Overlapping pair projectors on a graph of six sites and six bonds

Each site has d states, and Pᵢⱼ projects two sites on the pair state (i,j) = Σₖ|kk⟩/√d. Enclose the lowest eigenvalue E₀ of
  (a) H = −P₁₂ − 2P₂₃ − P₃₄ − P₃₅ − 2P₄₆ − 2P₅₆, with d = 4
  (b) H = −4P₁₂ − 4P₂₃ − P₃₄ − P₃₅ − P₄₆ − P₅₆, with d = 3
  (c) H = −2P₁₂ − 2P₂₃ − P₃₄ − P₃₅ − 2P₄₆ − 2P₅₆, with d = 3
  (d) H = −P₁₂ − P₂₃ − P₃₄ − P₃₅ − P₄₆ − P₅₆, with d = 3

Bounds, including intermediate ones, are rounded outwards (lower ones down, upper ones up). Percentages come from the rounded numbers as printed.

(a) Giving each term its own lowest eigenvalue, E₀ ≥ −9. Two projectors that share a site obey PP′P = P/d², so their ranges overlap by 1/d. Divide each bond's coupling into weights w for its two ends. Around one site, Σ wP is then at most the top eigenvalue of the Gram matrix with diagonal w and other entries √(ww′)/d. That matrix is diagonal plus rank one, so a number λ, no less than any w, is at least that eigenvalue if Σ w/(dλ − (d − 1)w) ≤ 1. Split −H into the left sides of
  P₁₂ + P₂₃ ≤ 1.25, as 1/2 + 1/2 = 1
  P₂₃ + P₃₄ + P₃₅ ≤ 1.5, as 1/3 + 1/3 + 1/3 = 1
  2P₄₆ + 2P₅₆ ≤ 2.5, as 2/4 + 2/4 = 1
So E₀ ≥ −21/4 = −5.25.

For an upper bound, take a + b + c with a = (1,2)(3,4)(5,6), b = (1,2)(3,5)(4,6), c = (1,4)(2,3)(5,6). Two such products, drawn together, form loops, and overlap by d^(loops − pairs). Pᵢⱼ multiplies that by 1 if i and j are an odd number of steps apart on a loop, by 1/d if an even number, and by 1/d² if on different loops. So
  ⟨a|H|a⟩ = −(4 + 5/16) = −69/16
  ⟨a|b⟩ = 1/4, ⟨a|H|b⟩ = −(1/4)(7 + 2/16) = −57/32
  ⟨a|c⟩ = 1/4, ⟨a|H|c⟩ = −(1/4)(6 + 3/16) = −99/64
  ⟨b|H|b⟩ = −(4 + 5/16) = −69/16
  ⟨b|c⟩ = 1/16, ⟨b|H|c⟩ = −(1/16)(9) = −9/16
  ⟨c|H|c⟩ = −(4 + 5/16) = −69/16
and ⟨H⟩ = [−69/16 + 2·(−57/32) + 2·(−99/64) − 69/16 + 2·(−9/16) − 69/16]/[1 + 2·(1/4) + 2·(1/4) + 1 + 2·(1/16) + 1] = −221/44 ≤ −5.0227.

Hence −5.25 ≤ E₀ ≤ −5.0227, a gap of 5.1% of the trial energy's depth below the spectrum's mean (at −9/16). Numerically (uncertified) E₀ ≈ −5.1882, so the upper bound has 73% of the slack.

(b) Term by term, E₀ ≥ −12. Split −H into the left sides of
  4P₁₂ + 3P₂₃ ≤ 4.76, as 4/6.28 + 3/8.28 ≤ 0.9993
  P₂₃ + P₃₄ + P₃₅ ≤ 5/3, as 1/3 + 1/3 + 1/3 = 1
  P₄₆ + P₅₆ ≤ 4/3, as 1/2 + 1/2 = 1
So E₀ ≥ −7.76.

For an upper bound, take a + b + c with a = (1,2)(3,4)(5,6), b = (1,4)(2,3)(5,6), c = (1,2)(3,5)(4,6). So
  ⟨a|H|a⟩ = −(6 + 6/9) = −20/3
  ⟨a|b⟩ = 1/3, ⟨a|H|b⟩ = −(1/3)(10 + 2/9) = −92/27
  ⟨a|c⟩ = 1/3, ⟨a|H|c⟩ = −(1/3)(8 + 4/9) = −76/27
  ⟨b|H|b⟩ = −(5 + 7/9) = −52/9
  ⟨b|c⟩ = 1/9, ⟨b|H|c⟩ = −(1/9)(12) = −4/3
  ⟨c|H|c⟩ = −(6 + 6/9) = −20/3
and ⟨H⟩ = [−20/3 + 2·(−92/27) + 2·(−76/27) − 52/9 + 2·(−4/3) − 20/3]/[1 + 2·(1/3) + 2·(1/3) + 1 + 2·(1/9) + 1] = −308/41 ≤ −7.5121.

Hence −7.76 ≤ E₀ ≤ −7.5121, a gap of 4.0% of the trial energy's depth below the spectrum's mean (at −4/3). Numerically E₀ ≈ −7.6950, so the upper bound has 74% of the slack.

(c) Term by term, E₀ ≥ −10. Split −H into the left sides of
  2P₁₂ + (3/2)P₂₃ ≤ 2.38, as 2/3.14 + 1.5/4.14 ≤ 0.9993
  (1/2)P₂₃ + P₃₄ + P₃₅ ≤ 1.46, as 0.5/3.38 + 1/2.38 + 1/2.38 ≤ 0.9883
  2P₄₆ + 2P₅₆ ≤ 8/3, as 2/4 + 2/4 = 1
So E₀ ≥ −488/75 ≥ −6.5067.

For an upper bound, take 2a + 2b + c with a = (1,2)(3,4)(5,6), b = (1,2)(3,5)(4,6), c = (1,4)(2,3)(5,6). So
  ⟨a|H|a⟩ = −(5 + 5/9) = −50/9
  ⟨a|b⟩ = 1/3, ⟨a|H|b⟩ = −(1/3)(8 + 2/9) = −74/27
  ⟨a|c⟩ = 1/3, ⟨a|H|c⟩ = −(1/3)(7 + 3/9) = −22/9
  ⟨b|H|b⟩ = −(5 + 5/9) = −50/9
  ⟨b|c⟩ = 1/9, ⟨b|H|c⟩ = −(1/9)(10) = −10/9
  ⟨c|H|c⟩ = −(4 + 6/9) = −14/3
and ⟨H⟩ = [4·(−50/9) + 8·(−74/27) + 4·(−22/9) + 4·(−50/9) + 4·(−10/9) − 14/3]/[4 + 8·(1/3) + 4·(1/3) + 4 + 4·(1/9) + 1] = −2302/363 ≤ −6.3415.

Hence −6.5067 ≤ E₀ ≤ −6.3415, a gap of 3.2% of the trial energy's depth below the spectrum's mean (at −10/9). Numerically E₀ ≈ −6.4319, so the upper bound has 55% of the slack.

(d) Term by term, E₀ ≥ −6. Split −H into the left sides of
  P₁₂ + (1/2)P₂₃ ≤ 1.1, as 1/1.3 + 0.5/2.3 ≤ 0.9867
  (1/2)P₂₃ + P₃₄ + P₃₅ ≤ 1.46, as 0.5/3.38 + 1/2.38 + 1/2.38 ≤ 0.9883
  P₄₆ + P₅₆ ≤ 4/3, as 1/2 + 1/2 = 1
So E₀ ≥ −292/75 ≥ −3.8934.

For an upper bound, take a + b with a = (1,2)(3,4)(5,6), b = (1,2)(3,5)(4,6). So
  ⟨a|H|a⟩ = −(3 + 3/9) = −10/3
  ⟨a|b⟩ = 1/3, ⟨a|H|b⟩ = −(1/3)(5 + 1/9) = −46/27
  ⟨b|H|b⟩ = −(3 + 3/9) = −10/3
and ⟨H⟩ = [−10/3 + 2·(−46/27) − 10/3]/[1 + 2·(1/3) + 1] = −34/9 ≤ −3.7777.

Hence −3.8934 ≤ E₀ ≤ −3.7777, a gap of 3.7% of the trial energy's depth below the spectrum's mean (at −2/3). Numerically E₀ ≈ −3.8437, so the upper bound has 57% of the slack.